Pairing of 16 active neutrons in the orbits above ²⁰⁸Pb: quasi-spin bounds

Above a frozen core, the model keeps four levels (g9/2, i11/2, j15/2, d5/2) at ε = 0, 0.8, 1.4, 1.6 MeV, with room for Ω = 5, 6, 8, 3 time-reversed pairs. All 16 neutrons are paired (seniority 0). With p_j pairs in level j, and S₊ = Σ S_j₊ creating a pair in any state,
H = 1.6 p₂ + 2.8 p₃ + 3.2 p₄ − G S₊S₋, G = 0.08 MeV.
Bound the lowest energy E in this sector.

Bounds are rounded outwards (lower ones down, upper ones up), and the terms that go into them to the safe side. Gaps come from the printed numbers, unless stated otherwise.

The levels are quasi-spins 5/2, 3, 4, 3/2, with S_j₊S_j₋ = p_j(Ω_j − p_j + 1). The Fermi sea p = (5, 3, 0, 0) gives E ≤ 4.8 − 0.08·(5·1 + 3·4) = 3.44. The total quasi-spin is ≤ 11, so its Casimir gives S₊S₋ ≤ 8·15 = 120 and E ≥ 4.8 − 0.08·120 = −4.8. The state φ that attains 120 fills each level to 4/11, and has energy (4/11)·41.6 − 9.6 ≤ 5.528.

Schur complement. The state φ draws 8 of 22 places without replacement, so its energy variance is (8·14/21)·[108.8/22 − (41.6/22)²] ≤ 7.3063. Orthogonal to φ the quasi-spin is ≤ 10, so S₊S₋ ≤ 7·14 and H ≥ 4.8 − 0.08·98 = −3.04. With φ's energy rounded down, the lower root of (5.5272 − E)(−3.04 − E) = 7.3063 gives E ≥ −3.822.

Pair vibrations (RPA). Close the lowest level, with five pairs and energy 0. Let b = S_j₋/√Ω_j above and S_j₊/√Ω_j below. Then b†b is at most the number of excitations and [b, b†] ≤ 1, so Bogoliubov's sum of squares for true bosons, if stable, still bounds H from below. Give the bosons the coupling 0.049, and bound the other 0.031 of G by the Casimir. The modes solve
5/z + 6/(1.6 − z) + 8/(2.8 − z) + 3/(3.2 − z) = 1/0.049.
At z = 0.971 the left side is at most 5.149331 + 9.538951 + 4.373975 + 1.345896 < 1/0.049, so this chemical potential is stable, and the root below that is ≤ 0.4746. Its shift from the closed level gives the zero-point energy, and the three extra pairs count at the chemical potential, so E ≥ 0 + 3·0.971 − (0.4746 − 0) − 0.031·120 ≥ −1.282.

Two-level pieces. Write H as a sum of three pieces, each with one step of the spectrum and a share of G, so that E is at least the sum of their minima. With q pairs above level k, a piece is tridiagonal in q, for two quasi-spins that Perron–Frobenius makes maximal.
k | piece | quasi-spins | q | lowest ≥
1 | 1.6 q − 0.0408 S₊S₋ | 5/2, 17/2 | 3 to 8 | 2.3325
2 | 1.2 q − 0.0384 S₊S₋ | 11/2, 11/2 | 0 to 8 | −1.9302
3 | 0.4 q − 0.0008 S₊S₋ | 19/2, 3/2 | 0 to 3 | −0.0773
Piece 1 has diagonal (2.76, 3.7888, 4.9808, 6.336, 7.8544, 9.536) and off-diagonal −0.0408·(√280, √520, √648, √616, 20). Shifted by −2.3325, its pivots are 0.428, 0.366, 0.283, 0.196, 0.288, 4.9 > 0.
Piece 3 has diagonal (−0.0768, 0.3248, 0.7296, 1.1376) and off-diagonal −0.0008·(√288, √364, √252). Shifted by 0.0773, its pivots are 0.000500, 0.0335, 0.800, 1.2 > 0.
Summing all three, E ≥ 0.325.

Barta. No off-diagonal element of H is positive, so E is at least the least local energy Hψ/ψ of any ψ > 0. With the amplitude Π x_j^p_j on each placement of the 8 pairs, Hψ/ψ = Σ 2ε_j p_j − G[8 + (Σ p_j/x_j)(Σ (Ω_j − p_j) x_j)]. For x = 1, 0.453, 0.251, 0.224, the five lowest of the 116 fillings p and the highest are
(0, 0, 8, 0): 22.4 − 0.08·(8 + 31.8726·8.39) ≥ 0.367
(0, 0, 7, 1): 22.8 − 0.08·(8 + 32.3528·8.417) ≥ 0.374
(0, 0, 6, 2): 23.2 − 0.08·(8 + 32.833·8.444) ≥ 0.380
(0, 0, 5, 3): 23.6 − 0.08·(8 + 33.3132·8.471) ≥ 0.384
(5, 3, 0, 0): 4.8 − 0.08·(8 + 11.6226·4.039) ≥ 0.404
(1, 5, 0, 2): 14.4 − 0.08·(8 + 20.9661·6.685) ≥ 2.547
So E ≥ 0.367.

The projected BCS state (S₁₊ + 0.35 S₂₊ + 0.17 S₃₊ + 0.14 S₄₊)⁸|0⟩/8! has a squared norm of about 0.295, the t⁸ coefficient of (1 + t)⁵ (1 + 0.1225 t)⁶ (1 + 0.0289 t)⁸ (1 + 0.0196 t)³. It has ⟨p⟩ ≈ 4.31, 2.41, 1.01, 0.266 and, from unrounded values, Σ 2ε_j⟨p_j⟩ ≤ 7.53817 and ⟨S₊S₋⟩ ≥ 76.61821, so E ≤ 7.53817 − 0.08·76.61821 ≤ 1.4088. Barta's least and greatest local energies Hψ/ψ for a converged ψ > 0 (116 components, 20 ms) give 1.3956 ≤ E ≤ 1.3957, with ⟨p⟩ ≈ 4.32, 2.44, 0.970, 0.262. That upper bound is a gain of 2.0443 MeV on the sea, of which this projected state misses 0.64%.

The column G = 0.08 gives the gap from each lower bound above to 1.3957, as a share of that gain. The other two use their own gains, and retuned, unrounded bounds.
method | G = 0.02 | G = 0.08 | G = 0.32 | time
Casimir | 2545% | 303% | 39% | <1 ms
Schur | 2867% | 255% | 16% | <1 ms
bosons | 210% | 131% | 24% | 70 ms
two-level pieces | 480% | 52% | 1.9% | 30 ms
Barta | 266% | 50% | 1.9% | 20 ms